A Delsarte–Yudin test of the harmonic frame {0, 1, 2, 3, 5, 8} modulo 12 as a ground state of 1/r² on ℂP⁵

N = 12 pure states of a system with 6 levels act as classical particles. Unit vectors x and y have the distance r = √(1 − |⟨x,y⟩|²). The energy E sums 1/r² over all 66 pairs, and E₀ is its minimum. The candidate is the states with amplitudes ω^(ja)/√6, where ω = exp(2πi/12), a runs over 0, 1, 2, 3, 5, 8, and j = 0, …, 11.

Bounds are rounded outwards (lower ones down, upper ones up) after allowing for numerical error, which can move even a round value. Unlike other decimals, differences from a bound (also as percentages) use its printed value, and shares of the slack are rounded so that they add up.

Among the a, the differences 1, 2, …, 6 modulo 12 occur 3, 3, 3, 2, 3, 2 times. So |Σ ω^(ja)|² = 5, 3, 2, 3, 5, 0 for j = 1, …, 6, and dividing by 36 gives the squared overlaps.

With t = |⟨x,y⟩|², a pair has f(t) = 1/(1 − t). The zonal polynomials of ℂP⁵ are P₁ = (6t − 1)/5, P₂ = (28t² − 14t + 1)/15, P₃ = (120t³ − 108t² + 24t − 1)/35, … Decimals are calculated from unrounded values, and then rounded.
t | partners n | f | P₁ | P₂ | P₃
0 | 1 | 1 | −1/5 | 1/15 | −1/35
1/18 | 2 | 18/17 | −2/15 | 5/243 | 1/1701
1/12 | 4 | 12/11 | −1/10 | 1/540 | 23/2520
5/36 | 4 | 36/31 | −1/30 | −131/4860 | 1111/68040
So E/N = ½ Σ n f = 70297/11594. The candidate's structure factors S_k = 1 + Σ n P_k are S₁ = 0, S₂ = 136/135, S₃ = 3046/2835, so it's a 1-design. Any configuration's S_k are sums of squares, and for h = Σ c_k P_k,
2E/N = 12c₀ − h(1) + Σ n (f − h) + Σ_(k≥1) c_k S_k.
A bound needs h ≤ f and c₁, c₂, … ≥ 0.

Interpolating f at its own 0, 1/18, 1/18, 1/12, 1/12, 5/36, 5/36 gives Newton coefficients 1, 18/17, 324/289, 3888/3179, 46656/34969, 1.54941, 1.79931, and h = 1.24732 + 1.69051 P₁ + 1.87444 P₂ + 1.56539 P₃ + 0.892082 P₄ + 0.305128 P₅ + 0.0471847 P₆. It proves E₀/N ≥ 3.672, and misses the candidate by (c₂S₂ + c₃S₃ + c₄S₄ + c₅S₅ + c₆S₆)/2 ≈ 2.39.

With S₁ = 0 the 11 partners have the mean t = 1/11, so Jensen's inequality suggests a tangent there. At t = 1/11, f = 11/10 and f′ = 121/100, so the tangent is h = 143/120 + (121/120) P₁. The slack f − h = (121/100)(t − 1/11)²/(1 − t) is nonnegative on [0, 1). Hence E₀/N ≥ (12c₀ − h(1))/2 = (12 × 143/120 − 11/5)/2, and
6.0500 ≤ E₀/N ≤ 6.0633.

These bounds differ by 0.0133, which is 1.6% of the 0.812 saved over random positions. Of the slack, 37.8% comes from t = 0, 12.1% from t = 1/18, 1.2% from t = 1/12 and 48.9% from t = 5/36. The candidate is not a ground state: numerical descent reaches a verified E/N ≤ 6.0501, which is below the candidate's E/N by 0.0131, or 98% of the gap. So 6.0500 ≤ E₀/N ≤ 6.0501.